Slowest relaxation of a stirred mixture of 4 species

N particles react by
2A ⇌ B + C, k = 2 forward, 1 back
A + C ⇌ 2D, k = 1 forward, 1 back
2B ⇌ B + C, k = 2 forward, 4 back
C + D ⇌ 2D, k = 1 forward, 1 back
at rates k·nn′/N, or k·n(n − 1)/N for like reactants. Bound the master equation's least nonzero decay rate Δ, over all compositions, as N → ∞.

All bounds are rounded outwards (lower ones down, upper ones up). The percentage width comes from the printed bounds.

Write dp/dt = −Hp/N. Detailed balance holds at A:B:C:D = 1:2:1:1, so H is similar to a sum of positive terms hᵢⱼ, one for each pair of particles. Two particles: H = [[4,0,−1], [0,4,−4], [−4,−4,5]] on AA,BB,BC; H = [[1,0,−2], [0,1,−2], [−1,−1,4]] on AC,CD,DD; and H = 0 on any other pair. So a pair term has norm 9.

Upper bounds. The fractions obey a′ = −4a² − ac + 2bc + d², b′ = 2a² − 2b² + 3bc, c′ = 2a² − ac + 2b² − 5bc − cd + 2d², d′ = 2ac + cd − 3d². Near an equilibrium, linear observables are eigenfunctions up to an error of order 1/√N, so each nonzero eigenvalue x of the linearized dynamics is at least Δ. Among the species present, its matrix is minus the Jacobian. For absent species it is instead minus the rate matrix of one such particle in that background, which counts as lost when a reaction leaves two of them. For example, by composition A:B:C:D,
0:0:1:0 has [[1,0,0,0], [0,5,0,0], [0,0,0,0], [0,0,0,1]], x(x − 1)²(x − 5) = 0, so Δ ≤ 1.
1:2:1:1 has [[9,−2,−3,−2], [−4,5,−6,0], [−3,−3,12,−3], [−2,0,−3,5]]/5, x(x − 1)(5x − 11)(x − 3) = 0, so Δ ≤ 1.

Lower bounds. H² sums products of pair terms that coincide (≥ 0), share one particle (T) or are disjoint (R ≥ 0). If T + tR ≥ κH for n particles and some fixed t, averaging over the n-subsets of N particles gives T + tR(n − 3)/(N − 3) ≥ κH(N − 2)/(n − 2). For large N the left side is at most H², so Δ ≥ κ/(n − 2). For n = 3, κ is the least generalized eigenvalue away from the zero mode. On the classes of connected states on which H acts:
AAA,AAD,ABB,ABC,BBD,BCD,BDD: H = [[12,0,0,−1,0,0,0], [0,4,0,0,0,−1,0], [0,0,4,−4,0,0,0], [−12,0,−4,6,0,0,−2], [0,0,0,0,4,−4,0], [0,−4,0,0,−4,6,−2], [0,0,0,−1,0,−1,4]], T = [[96,0,0,−9,0,0,2], [0,0,0,0,0,−1,2], [0,0,0,−4,0,0,8], [−108,0,−4,18,0,0,−10], [0,0,0,0,0,−4,8], [0,−4,0,0,−4,10,−10], [12,4,4,−5,4,−5,0]], κ(κ² − 5)(κ³ − 8κ² − 5κ + 32) = 0, κ = −√5
the 11 states connected to AAB: (κ − 1)(κ⁴ − 10κ³ + 4κ² + 34κ + 3)(κ⁵ − 19κ⁴ + 43κ³ + 167κ² − 288κ − 192) = 0, κ = −2.554
That proves nothing.

Lower bounds on Δ as n grows. Knabe's version uses only the n-particle gap ε and the pair term's norm, and the other columns are κ/(n − 2):
n | largest matrix | gap ε of H ≥ | Knabe (ε − 9)/(n − 2) | t = 0 | t = 1 | t = 100 | seconds
3 | 11 | 0.1552 | none | fails (≈ −2.6) | fails (≈ −2.6) | fails (≈ −2.6) | 0.02
4 | 34 | 0.1534 | none | fails (≈ −1.7) | fails (≈ −1.5) | fails (≈ −1.3) | 0.02
5 | 55 | 0.4081 | none | fails (≈ −1.2) | fails (≈ −0.86) | fails (≈ −0.0090) | 0.02
7 | 119 | 1.186 | none | fails (≈ −0.68) | fails (≈ −0.30) | 0.943 | 0.04
10 | 285 | 2.677 | none | fails (≈ −0.37) | 0.0268 | 0.982 | 0.3

So 0.982 ≤ Δ ≤ 1, a width of 1.8% of the upper bound. A worst state (uncertified) at n = 10, t = 100 has mean composition 16:32:31:21%, against 20:40:20:20% for the nearest tied best equilibrium above.